Ground state of a quantum tree with eight Dirichlet ends

The wires are AB, BC, BD, BE, CF, DG, FH, HI, HJ, JK, JL, JM, MN, CO, DO, FO, KO, KO, LO, LO, MO of length 1. On each, the Hamiltonian is −d²/dx². At an end marked O, ψ = 0. At the vertices A to N, ψ is continuous and its outgoing slopes add up to zero. Bound the lowest level λ₁.

Bounds are rounded outwards (lower ones down, upper ones up), and the tabulated energies are rounded up. Gaps come from the printed bounds.

The total length is 21, and cutting AB, BE, DG, HI or MN would isolate a part from O, so rearrangement onto an interval with one free end gives λ₁ ≥ π²/1764 ≥ 0.00559.

The torsion function w solves −w″ = 1. Its vertex values, named after the vertices, obey Σ(own − neighbour's)/ℓ = Σℓ/2, summed over a vertex's wires, of lengths ℓ:

2A − 2B = 1
−A + 4B − C − D − E = 2
−2B + 6C − 2F = 3
−2B + 6D − 2G = 3
−2B + 2E = 1
−2C + 6F − 2H = 3
−2D + 2G = 1
−2F + 6H − 2I − 2J = 3
−2H + 2I = 1
−H + 4J − K − L − M = 2
−2J + 6K = 3
−2J + 6L = 3
−2J + 6M − 2N = 3
−2M + 2N = 1

So (A, B, C, D, E, F, G, H, I, J, K, L, M, N) = (113, 102, 65, 73, 113, 60, 84, 82, 93, 60, 31, 31, 52, 63)/22.

wire | ℓ | w, with x from the first end | maximum | ∫w | ∫w²
AB | 1 | 113/22 − x²/2 | 113/22 at A | 164/33 | 24.72
BC | 1 | 51/11 − 13x/11 − x²/2 | 51/11 at B | 128/33 | 15.28
BD | 1 | 51/11 − 9x/11 − x²/2 | 51/11 at B | 134/33 | 16.63
BE | 1 | 51/11 + x − x²/2 | 113/22 at E | 164/33 | 24.72
CF | 1 | 65/22 + 3x/11 − x²/2 | 2.992 at x = 3/11 | 2.924 | 8.56
DG | 1 | 73/22 + x − x²/2 | 42/11 at G | 3.652 | 13.36
FH | 1 | 30/11 + 3x/2 − x²/2 | 41/11 at H | 3.311 | 11.04
HI | 1 | 41/11 + x − x²/2 | 93/22 at I | 134/33 | 16.51
HJ | 1 | 41/11 − x/2 − x²/2 | 41/11 at H | 3.311 | 11.04
JK | 1 | 30/11 − 9x/11 − x²/2 | 30/11 at J | 71/33 | 4.78
JL | 1 | 30/11 − 9x/11 − x²/2 | 30/11 at J | 71/33 | 4.78
JM | 1 | 30/11 + 3x/22 − x²/2 | 2.737 at x = 3/22 | 2.629 | 6.92
MN | 1 | 26/11 + x − x²/2 | 63/22 at N | 89/33 | 7.30
CO | 1 | 65/22 − 27x/11 − x²/2 | 65/22 at C | 1.561 | 3.16
DO | 1 | 73/22 − 31x/11 − x²/2 | 73/22 at D | 1.742 | 3.95
FO | 1 | 30/11 − 49x/22 − x²/2 | 30/11 at F | 1.447 | 2.71
KO | 1 | 31/22 − 10x/11 − x²/2 | 31/22 at K | 26/33 | 0.79
KO | 1 | 31/22 − 10x/11 − x²/2 | 31/22 at K | 26/33 | 0.79
LO | 1 | 31/22 − 10x/11 − x²/2 | 31/22 at L | 26/33 | 0.79
LO | 1 | 31/22 − 10x/11 − x²/2 | 31/22 at L | 26/33 | 0.79
MO | 1 | 26/11 − 41x/22 − x²/2 | 26/11 at M | 1.265 | 2.07

For a positive function, the least value of −w″/w is a lower bound (Barta), so λ₁ ≥ 1/max w ≥ 0.1946. As a trial state, w gives λ₁ ≤ ∫w/∫w² ≈ 53.93/180.7, at most 0.2985.

Grounding one more vertex (ψ = 0 there) gives a lowest level of at most λ₂. The new torsion function peaks at 3.988 for A, 3.772 for B, 3.478 for C, 4.025 for D, 3.988 for E, 61/14 for F, 4.142 for G, 85/18 for H, 4.928 for I, 4.948 for J, 5.098 for K, 5.098 for L, 5.076 for M and 235/46 for N. With C grounded it has A = 19/6, B = 8/3, D = 7/3, E = 19/6, F = 100/67, G = 17/6, H = 399/134, I = 233/67, J = 165/67, K = 177/134, L = 177/134, M = 299/134, N = 183/67 and peaks at I, so Barta gives λ₂ ≥ 0.287.

With more digits, the energy of w is 53.93182/180.6915 ≈ 0.298475, and its variance is 21/180.6915 − 0.298475² ≈ 0.02713. Temple's inequality needs λ₂ above that energy, so 0.287 is of no use with w. Each further step solves −v″ = w and replaces w by v. The table gives its energy and variance, and Temple's bound both with λ₂ ≥ 0.287 and with λ₂ ≥ 0.423, which an exact count of levels proves.

step | upper | variance | lower, with 0.287 | with 0.423 | smaller gap/upper | time so far
1 | 0.2985 | 0.02713 | no bound | 0.0805 | 73% | <1 ms
2 | 0.275214 | 0.002003 | 0.1052 | 0.2616 | 4.9% | 3 ms
3 | 0.26834 | 0.000707 | 0.2304 | 0.2637 | 1.7% | 5 ms
4 | 0.26564 | 0.000277 | 0.2526 | 0.2638 | 0.69% | 9 ms

With the bound on λ₂ at 1.59 times the last energy, this converges slowly. On a wire of length ℓ, a solution of energy k² is fixed by its end values, which allows an exact count. The number of levels below k² is Σ⌊kℓ/π⌋ plus the number of negative Gaussian pivots of the vertex matrix with diagonal Σ cot kℓ and off-diagonals −1/sin kℓ.

Here every kℓ is below π, so only the pivots count.

k | pivots, A to N | count
0.5137 | 1.77, 4.75, 4.45, 4.27, 0.476, 3.83, 0.157, 3.34, 0.531, 2.95, 3.91, 3.41, 2.34, 0.0036 | 0
0.5138 | 1.77, 4.75, 4.44, 4.27, 0.476, 3.83, 0.155, 3.33, 0.528, 2.91, 3.89, 3.37, 2.25, −0.067 | 1

The count alone gives 0.26388 ≤ λ₁ ≤ 0.26400.